Bounds on the magnetization curve of the spin-1/2 Heisenberg antiferromagnet on a modulated diamond lattice, J = (1, 2/3, 1, 1/2)

Spins 1/2 sit on an infinite diamond lattice with a periodic pattern of couplings. Its 3D cell has eight sites (A1, A2, B1 to B4, C1, C2), and C2(0,0,1) is C2 shifted by (0,0,1) cells. Each cell's 16 bonds form four symmetry classes:
class 1, J₁ = 1: A1–B1, A1–B2, A2–B3, A2–B4 (making three-site paths)
class 2, J₂ = 2/3: B1–C2(0,0,1), B2–C2(1,−1,1), B3–C1, B4–C1(1,−1,0) (making three-site paths)
class 3, J₃ = 1: B1–C1, B2–C1(1,0,0), B3–C2, B4–C2(0,−1,0) (making three-site paths)
class 4, J₄ = 1/2: A1–B3(1,0,1), A1–B4(0,0,1), A2–B1(0,−1,0), A2–B2 (making three-site paths)
H = Σ J Sᵢ·Sⱼ − h Σ Sᶻᵢ counts each bond once, with ħ = 1. Bound the ground-state energy per site e at every h ≥ 0, and the field h* at which all spins become polarized.

Decimal bounds and ranges are rounded outwards (lower ends down, upper ends up). Gaps and the trial energy's size come from the rounded bounds.

Let c₁, c₂, c₃, c₄ be the mean of ⟨S·S⟩ over each class, and m that of ⟨Sᶻ⟩, which by site letter is m = (1/4)m(A) + (1/2)m(B) + (1/4)m(C). Then e = (1/2)c₁ + (1/3)c₂ + (1/2)c₃ + (1/4)c₄ − hm. A piece with total spin T has Tᶻ ≤ T, so any rising line under its levels, plotted against T, is an operator inequality in Tᶻ. Averaged over the piece's symmetry copies, it holds for these means in any state. S₁, S₂, … are a piece's spins as listed, and a sum of spins shares its letter with its quantum number.

The bond A1–B1 has levels −3/4, 1/4 at T = 0, 1, so c₁ ≥ max[−3/4, m(A) + m(B) − 3/4].
The bond B1–C2(0,0,1) likewise gives c₂ ≥ max[−3/4, m(B) + m(C) − 3/4].
The bond B1–C1 likewise gives c₃ ≥ max[−3/4, m(B) + m(C) − 3/4].
The bond A1–B3(1,0,1) likewise gives c₄ ≥ max[−3/4, m(A) + m(B) − 3/4].
(a) On the three-arm star {B1, A1, C1, C2(0,0,1)}, K = S₂+S₃+S₄ and T = S₁+K give S₁·K = (1/2)T(T+1) − (1/2)K(K+1) − 3/8. Its lowest level for each T is −3/4, −5/4, 3/4 at T = 0, 1, 2, and Tᶻ averages to m(A) + m(B) + 2m(C). So
  c₁ + c₂ + c₃ ≥ max[−5/4, 2m(A) + 2m(B) + 4m(C) − 13/4].
(b) The three-arm star {B1, A1, C1, A2(0,1,0)} has the levels of (a), and Tᶻ averages to 2m(A) + m(B) + m(C). So
  c₁ + c₃ + c₄ ≥ max[−5/4, 4m(A) + 2m(B) + 2m(C) − 13/4].
(c) On the four-arm star {C1, B1, B3, B2(−1,0,0), B4(−1,1,0)}, K = S₂+S₃+S₄+S₅ and T = S₁+K give S₁·K = (1/2)T(T+1) − (1/2)K(K+1) − 3/8. Its lowest level for each T is −1, −3/2, 1 at T = 1/2, 3/2, 5/2, and Tᶻ averages to 4m(B) + m(C). So
  2c₂ + 2c₃ ≥ max[−3/2, 10m(B) + (5/2)m(C) − 21/4].
(d) The four-arm star {A1, B1, B2, B4(0,0,1), B3(1,0,1)} has the levels of (c), and Tᶻ averages to m(A) + 4m(B). So
  2c₁ + 2c₄ ≥ max[−3/2, (5/2)m(A) + 10m(B) − 21/4].

Minimizing e under these, with c₁ ≤ 1/4, c₂ ≤ 1/4, c₃ ≤ 1/4, c₄ ≤ 1/4, |m(A)| ≤ 1/2, |m(B)| ≤ 1/2 and |m(C)| ≤ 1/2, gives a broken line:
h | optimal c₁, c₂, c₃, c₄ | optimal m(A), m(B), m(C) | e ≥
0 to 2/3 | −1/2, −1/4, −1/2, −1/4 | 3/8, −1/8, 3/8 | −31/48 − (1/8)h
2/3 to 1 | −1/2, −3/8, −3/8, −1/4 | 1/4, 0, 3/8 | −5/8 − (5/32)h
1 to 3 | −3/8, −3/8, −3/8, −3/8 | 11/32, 1/32, 11/32 | −19/32 − (3/16)h
3 to 59/18 | 1/8, −3/8, −3/8, 1/8 | 1/2, 3/8, 0 | −7/32 − (5/16)h
above 59/18 | 1/4, 1/4, 1/4, 1/4 | 1/2, 1/2, 1/2 | 19/48 − (1/2)h
As e is concave in h, and its slope is at least −1/2, only the corners need proof, each by a positive combination of the inequalities:
  h = 0: e = (1/4)(c₁ + c₂ + c₃) + (1/6)(c₁ + c₃ + c₄) + (1/12)(c₂ + c₃) + (1/12)(c₁ + c₄) ≥ −5/16 − 5/24 − 1/16 − 1/16 = −31/48
  h = 2/3: e = (1/6)(c₁ − m(A) − m(B)) + (1/6)(c₃ − m(B) − m(C)) + (1/12)(c₁ + c₂ + c₃) + (1/4)(c₂ + c₃) + (1/4)(c₁ + c₄) ≥ −1/8 − 1/8 − 5/48 − 3/16 − 3/16 = −35/48
  h = 1: e = (1/4)(c₁ − m(A) − m(B)) + (1/24)(c₂ − m(B) − m(C)) + (5/24)(c₃ − m(B) − m(C)) + (7/24)(c₂ + c₃) + (1/4)(c₁ + c₄) ≥ −3/16 − 1/32 − 5/32 − 7/32 − 3/16 = −25/32
  h = 3: e = (1/2)(c₁ − m(A) − m(B)) + (7/24)(c₂ − m(B) − m(C)) + (11/24)(c₃ − m(B) − m(C)) + (1/4)(c₄ − m(A) − m(B)) + (1/24)(c₂ + c₃) ≥ −3/8 − 7/32 − 11/32 − 3/16 − 1/32 = −37/32
  h = 59/18: e = (5/72)(−m(A)) + (1/2)(c₁ − m(A) − m(B)) + (17/54)(c₂ − m(B) − m(C)) + (13/27)(c₃ − m(B) − m(C)) + (1/4)(c₄ − m(A) − m(B)) + (1/216)(4c₂ + 4c₃ − 20m(B) − 5m(C)) ≥ −5/144 − 3/8 − 17/72 − 13/36 − 3/16 − 7/144 = −179/144

Trial states give upper bounds. In the cone state the spins have azimuth 0° at A1, 0° at A2, 180° at B1, 180° at B2, 180° at B3, 180° at B4, 0° at C1, 0° at C2 in every cell, and one polar angle θ. So e ≤ −(19/48) sin²θ + (19/48) cos²θ − (1/2)h cos θ, which is least at cos θ = (6/19)h, up to 1.
State 1 has A1, A2, C1 and C2 down and the rest up: c₁ = −1/4, c₂ = −1/4, c₃ = −1/4, c₄ = −1/4 and m = 0, so e ≤ −19/48.
State 2 has all spins up: c₁ = 1/4, c₂ = 1/4, c₃ = 1/4, c₄ = 1/4 and m = 1/2, so e ≤ 19/48 − (1/2)h.

The pieces are added one at a time below. Gaps are relative to 0.395, the size of the trial energy at h = 0. The last column is what the inequalities allow once e is at most the trial energy, before that is rounded.
h | e ≥ from bonds | with (a) | with (b) | with (c) | with (d) | e ≤ | gap | m over its saturated value
0 | −1.188 | −0.855 | −0.688 | −0.688 | −0.646 | −0.395 (state 1) | 64% | ≤ 0.51
0.5 | −1.188 | −0.855 | −0.744 | −0.735 | −0.709 | −0.415 (cone) | 74% | ≤ 0.60
1 | −1.188 | −0.896 | −0.827 | −0.813 | −0.782 | −0.474 (cone) | 78% | ≤ 0.68
1.5 | −1.188 | −0.959 | −0.910 | −0.899 | −0.875 | −0.573 (cone) | 76% | ≤ 0.76
2 | −1.188 | −1.021 | −0.994 | −0.985 | −0.969 | −0.711 (cone) | 65% | 0.06 to 0.84
2.5 | −1.188 | −1.084 | −1.077 | −1.071 | −1.063 | −0.889 (cone) | 44% | 0.19 to 0.91
3 | −1.188 | −1.188 | −1.188 | −1.157 | −1.157 | −1.106 (cone) | 13% | 0.32 to 0.99

Above h = 59/18 the lower bound equals the polarized state's energy, so h* ≤ 59/18. The cone is lower than that state up to h = 19/6. Small tilts εu, with u = 6, 6, −7, −7, −7, −7, 8, 8 on A1, A2, B1, B2, B3, B4, C1, C2, do better. As Σ(uᵢ − uⱼ)² is 676, 900, 900 and 676 by class, they change a cell's energy by ε²/2 times hΣSᵢuᵢ² − ΣJSᵢSⱼ(uᵢ − uⱼ)² = 198h − 1257/2, which is negative for h < 419/132. So 3.174 ≤ h* ≤ 3.278.